Proving the ground-state spin of a seven-site cluster with 11 bonds as a hopping varies

The seven sites have one orbital each, and the 11 bonds are 1–2–3–4–5, 1–6, 1–7, 2–4, 2–5, 2–6, 2–7 and 3–5. The Hamiltonian is H = −t Σ hᵢⱼ + U Σ nᵢ↑nᵢ↓ + V Σ (nᵢ − 1)(nⱼ − 1), where hᵢⱼ = Σσ (c†ᵢσ cⱼσ + h.c.) hops along a bond. Here t = 1, U = 8 and V = 2 on the bonds, so energies are in units of t.

Let H(λ) be this Hamiltonian with the hopping on 2–3 multiplied by λ. E(S) is the finite model's lowest energy with eight electrons and total spin S. Which spin is lowest at each point of 0.2 ≤ λ ≤ 2.4?

Lower bounds are rounded down, intervals where the spin is proved are rounded inwards, and those that contain a crossing outwards. Percentages come from the printed intervals.

Values on a grid prove nothing in between, but each E is a minimum of functions linear in λ, and so is concave. It therefore lies above the chord through any two lower bounds, between their points, and below the straight line ⟨H(λ)⟩ of any one trial state, whose slope is that state's hopping energy on the scaled bonds per unit λ. The lower bounds below come from verified Cholesky factorizations (the numbers of multiplets are 490 for S = 0 and 588 for S = 1; 1.8 s in all), and the lines from the lowest state at each point, rounded upwards.

λ | E(0) ≥ | line above E(0) | E(1) ≥ | line above E(1) | other spins ≥
0.2 | 3.2233 | 3.1821 + 0.2068λ | 3.3053 | 3.3047 + 0.0034λ | 3.5135
0.485 | 3.2696 | 3.2118 + 0.1195λ | 3.2704 | 3.3913 − 0.249λ | 3.5039
0.5 | 3.2714 | 3.2139 + 0.1151λ | 3.2665 | 3.3978 − 0.2623λ | 3.5013
0.7 | 3.2776 | 3.6559 − 0.5401λ | 3.1966 | 3.5019 − 0.436λ | 3.4466
1 | 3.0974 | 3.7598 − 0.6622λ | 3.0293 | 3.7028 − 0.6733λ | 3.2955
1.5 | 2.7137 | 4.0229 − 0.8727λ | 2.6101 | 4.0896 − 0.9862λ | 2.8903
2 | 2.0847 | 4.8393 − 1.3772λ | 2.0576 | 4.4806 − 1.2114λ | 2.3489
2.2 | 1.8040 | 4.947 − 1.4286λ | 1.8081 | 4.6304 − 1.2828λ | 2.1046
2.4 | 1.5136 | 5.0531 − 1.4747λ | 1.5451 | 4.7749 − 1.3457λ | 1.8474

The lines above E(1) from λ = 1.5 and 2 meet at λ ≈ 1.73623, at a height of 2.3773. The nearest rival chord, under E(0), is at 2.4165 there and clears both ends too, so S = 1 on that whole interval. Between λ = 2.2 and 2, the chord under E(1) minus the line 4.947 − 1.4286λ above E(0) goes from 0.00402 to −0.0322, which gives S = 0 from 2.2 down to 2.178. Between λ = 0.7 and 0.5, the chord under E(0) minus the line 3.5019 − 0.436λ above E(1) goes from 0.0809 to −0.0125, which gives S = 1 from 0.7 down to 0.527. The points were chosen one at a time, each near the middle of a stretch that was still open, skipping any where the two lowest E(S) nearly tie numerically at both ends. Using every interval's chords and the lines from its two ends, they decide this much:

point added | proved | share of the range left open
0.2 and 2.4 | S = 0 on (0.2, 0.28) and (2.36, 2.4) | 95%
1 | S = 0 on (0.2, 0.34) and (2.33, 2.4); S = 1 on (0.87, 1.14) | 78%
2 | S = 0 on (0.2, 0.34) and (2.24, 2.4); S = 1 on (0.87, 1.2) and (1.87, 2.12) | 60%
1.5 | S = 0 on (0.2, 0.34) and (2.24, 2.4); S = 1 on (0.87, 2.12) | 30%
0.5 | S = 0 on (0.2, 0.47) and (2.24, 2.4); S = 1 on (0.49, 0.55) and (0.8, 2.12) | 18%
0.7 | S = 0 on (0.2, 0.47) and (2.24, 2.4); S = 1 on (0.49, 2.12) | 6.4%
2.2 | S = 0 on (0.2, 0.479) and (2.178, 2.4); S = 1 on (0.489, 2.164) | 1.1%
0.485 | S = 0 on (0.2, 0.486) and (2.178, 2.4); S = 1 on (0.488, 2.164) | 0.73%

The singlet and the triplet cross somewhere in 0.486 ≤ λ ≤ 0.488. At λ = 0.485 their lines' slopes are 0.1195 and −0.249, so raising λ favours the triplet. The triplet and the singlet cross somewhere in 2.164 ≤ λ ≤ 2.178. At λ = 2.2 their lines' slopes are −1.2828 and −1.4286, so raising λ favours the singlet.